Handy–Bessis bounds for a superconducting island with Josephson energy −cos φ + 3 cos 3φ

A superconducting island has H = 4n² + V in units of its charging energy e²/2C, with V = −cos φ + 3 cos 3φ. The phase φ has period 2π, and n = −i d/dφ counts Cooper pairs, with no cut-off. V has local minima of −3.51 at φ ≈ ±1.02; a local minimum of −2.00 at φ = π; a local maximum of 2.00 at φ = 0; local maxima of 3.51 at φ ≈ ±2.13. Bound the lowest level, E₀.

Bounds, including derived ones, are rounded outwards (lower ones down, upper ones up). Widths come from the printed numbers.

The lowest state has no node, so cₜ = ∫ψ cos tφ dφ are the moments of a positive measure. For a test function h, (H − E)h = R with
  R = −4h″ + (−cos φ + 3 cos 3φ − E)h.
At E = E₀, ∫Rψ dφ = 0. Taking h = cos tφ gives
  1.5cₜ₊₃ − 0.5cₜ₊₁ + [4t² − E]cₜ − 0.5cₜ₋₁ + 1.5cₜ₋₃ = 0
With c₀ = 1, in terms of E, c₁ and c₂,
  c₃ = (E + c₁)/3
  c₄ = (1 − 8c₁ + 2Ec₁ − 2c₂)/3
  c₅ = (E − 5c₁ − 96c₂ + 6Ec₂)/9
  c₆ = (−8 − 72E + 2E² − 80c₁ + 4Ec₁ + c₂)/9
  c₇ = (−384 + 10E + 3043c₁ − 816Ec₁ + 12E²c₁ + 672c₂ − 6Ec₂)/27

Their Toeplitz matrix must be positive. Where that fails, some h has R > 0, which the integral above forbids at E₀. At E = −0.7,
  h = 11.8 + 2 cos φ − cos 3φ
  h″ = −2 cos φ + 9 cos 3φ
  R = 5.76 − 2.4 cos φ + 2.5 cos 2φ − 1.3 cos 3φ + 3.5 cos 4φ − 1.5 cos 6φ
R is positive, with minimum 0.76 at φ ≈ ±0.926. As h > 0 too, the local energy E + R/h exceeds E, and E₀ > −0.7 (Barta).
At E = −0.2475,
  h = 20696 + 5006 cos φ − 362 cos 2φ − 1720 cos 3φ − 130 cos 4φ + 5 cos 5φ + 18 cos 6φ + cos 7φ
  h″ = −5006 cos φ + 1448 cos 2φ + 15480 cos 3φ + 2080 cos 4φ − 125 cos 5φ − 648 cos 6φ − 49 cos 7φ
  R = 39.26 + 9.985 cos φ − 8.095 cos 2φ + 15.3 cos 3φ + 15.825 cos 4φ + 14.2375 cos 5φ + 13.455 cos 6φ − 7.7525 cos 7φ + 7 cos 8φ + 27 cos 9φ + 1.5 cos 10φ
R is positive, with minimum 3.0 at φ ≈ ±2.53. Also h > 0, so E₀ > −0.2475.
At E = −0.1,
  h = −36000 − 8800 cos φ + 500 cos 2φ + 3000 cos 3φ + 200 cos 4φ − cos 5φ
  h″ = 8800 cos φ − 2000 cos 2φ − 27000 cos 3φ − 3200 cos 4φ + 25 cos 5φ
  R = 5300 + 720 cos φ − 2251.5 cos 2φ − 50 cos 3φ − 1879.5 cos 4φ + 549.9 cos 5φ + 4500.5 cos 6φ + 300 cos 7φ − 1.5 cos 8φ
R is positive, with minimum 230 at φ ≈ ±0.468. Here h < 0, so the local energy E + R/h is below E, and E₀ < −0.1.
At E = −0.244,
  h = −19704 − 4766 cos φ + 344 cos 2φ + 1638 cos 3φ + 124 cos 4φ − 4.6 cos 5φ − 17 cos 6φ − cos 7φ
  h″ = 4766 cos φ − 1376 cos 2φ − 14742 cos 3φ − 1984 cos 4φ + 115 cos 5φ + 612 cos 6φ + 49 cos 7φ
  R = 32.224 + 7.096 cos φ − 3.964 cos 2φ − 3.828 cos 3φ − 0.944 cos 4φ + 1.3776 cos 5φ + 7.652 cos 6φ − 1.744 cos 7φ − 6.4 cos 8φ − 25.5 cos 9φ − 1.5 cos 10φ
R is positive, with minimum 1.1 at φ ≈ ±2.78. Here h < 0, so the local energy E + R/h is below E, and E₀ < −0.244.
The table has the best bounds found as more moments are used, each with an exactly checked h. Diagonalization guides the search for E. The interval's width is relative to the first excitation energy, E₁ − E₀ ≈ 3.88.

moments up to | largest parity block | E₀ | width | seconds
harmonic 4 | 3 | [−3.2, 2.9] | 1.6 | 0.03
harmonic 6 | 4 | [−0.56, 0.16] | 0.19 | 0.03
harmonic 8 | 5 | [−0.37, −0.12] | 0.064 | 0.03
harmonic 10 | 6 | [−0.2470, −0.2443] | 7.0×10⁻⁴ | 0.04
harmonic 12 | 7 | [−0.24571, −0.24556] | 3.9×10⁻⁵ | 0.04
harmonic 14 | 8 | [−0.245642, −0.245629] | 3.4×10⁻⁶ | 0.05
harmonic 16 | 9 | [−0.24563537, −0.24563533] | 1.0×10⁻⁸ | 0.07

E₀ is concave in the coefficient of cos φ in V, with slope ⟨cos φ⟩. The same method gives E₀ ≥ −0.2699447 at −1.1 and E₀ ≥ −0.2233516 at −0.9. The chords to E₀ ≤ −0.24563533 at −1 put ⟨cos φ⟩ in [0.222, 0.244], and diagonalization gives 0.233.

Perturbation theory about the free island multiplies its lowest state by 1 + h₁ + h₂ + …, with
  h₁ = (3 cos φ − cos 3φ)/12
  h₂ = (−42 cos 2φ − 15 cos 4φ + 2 cos 6φ)/2304
Its energy term vanishes at orders 3 and 5. Its partial sums, of the terms as rounded, compare with the best bounds on E₀ as follows.

order | energy term | sum | (sum − nearer bound)/(E₁ − E₀)
0 and 1 | 0 | 0 | 0.063
2 | −0.25 | −0.2500000 | −0.0011
4 | 85/18432 ≈ 0.0046115 | −0.2453885 | 6.4×10⁻⁵
6 | ≈ −0.0002660 | −0.2456545 | −4.9×10⁻⁶

Let E* be the lowest level for V = −0.5 cos φ + 3 cos 3φ. With test functions h,
  R = −4h″ + (−0.5 cos φ + 3 cos 3φ − E)h
  1.5cₜ₊₃ − 0.25cₜ₊₁ + [4t² − E]cₜ − 0.25cₜ₋₁ + 1.5cₜ₋₃ = 0
  c₃ = (2E + c₁)/6
  c₄ = (1 − 16c₁ + 4Ec₁ − 5c₂)/6
  c₅ = (2E − 29c₁ − 384c₂ + 24Ec₂)/36
At E = −0.158,
  h = 46213 + 5760 cos φ − 508 cos 2φ − 3840 cos 3φ − 150 cos 4φ + 7 cos 5φ + 40 cos 6φ + cos 7φ
  h″ = −5760 cos φ + 2032 cos 2φ + 34560 cos 3φ + 2400 cos 4φ − 175 cos 5φ − 1440 cos 6φ − 49 cos 7φ
  R = 101.654 − 16.42 cos φ − 37.764 cos 2φ + 16.78 cos 3φ − 23.95 cos 4φ − 33.394 cos 5φ + 4.32 cos 6φ − 38.842 cos 7φ + 10.25 cos 8φ + 60 cos 9φ + 1.5 cos 10φ
R is positive, with minimum 5.4 at φ ≈ ±0.255. Also h > 0, so E* > −0.158.
At E = −0.154,
  h = −46450 − 5793 cos φ + 507 cos 2φ + 3860 cos 3φ + 150 cos 4φ − 7 cos 5φ − 40 cos 6φ − cos 7φ
  h″ = 5793 cos φ − 2028 cos 2φ − 34740 cos 3φ − 2400 cos 4φ + 175 cos 5φ + 1440 cos 6φ + 49 cos 7φ
  R = 84.95 + 19.628 cos φ − 26.672 cos 2φ − 19.81 cos 3φ − 31.15 cos 4φ + 31.922 cos 5φ + 25.84 cos 6φ + 38.846 cos 7φ − 10.25 cos 8φ − 60 cos 9φ − 1.5 cos 10φ
R is positive, with minimum 3.9 at φ ≈ ±1.45. Here h < 0, so the local energy E + R/h is below E, and E* < −0.154.
Moments up to harmonic 16 put E* in [−0.15585652, −0.15585648], and E* − E₀ in [0.08977881, 0.08977889].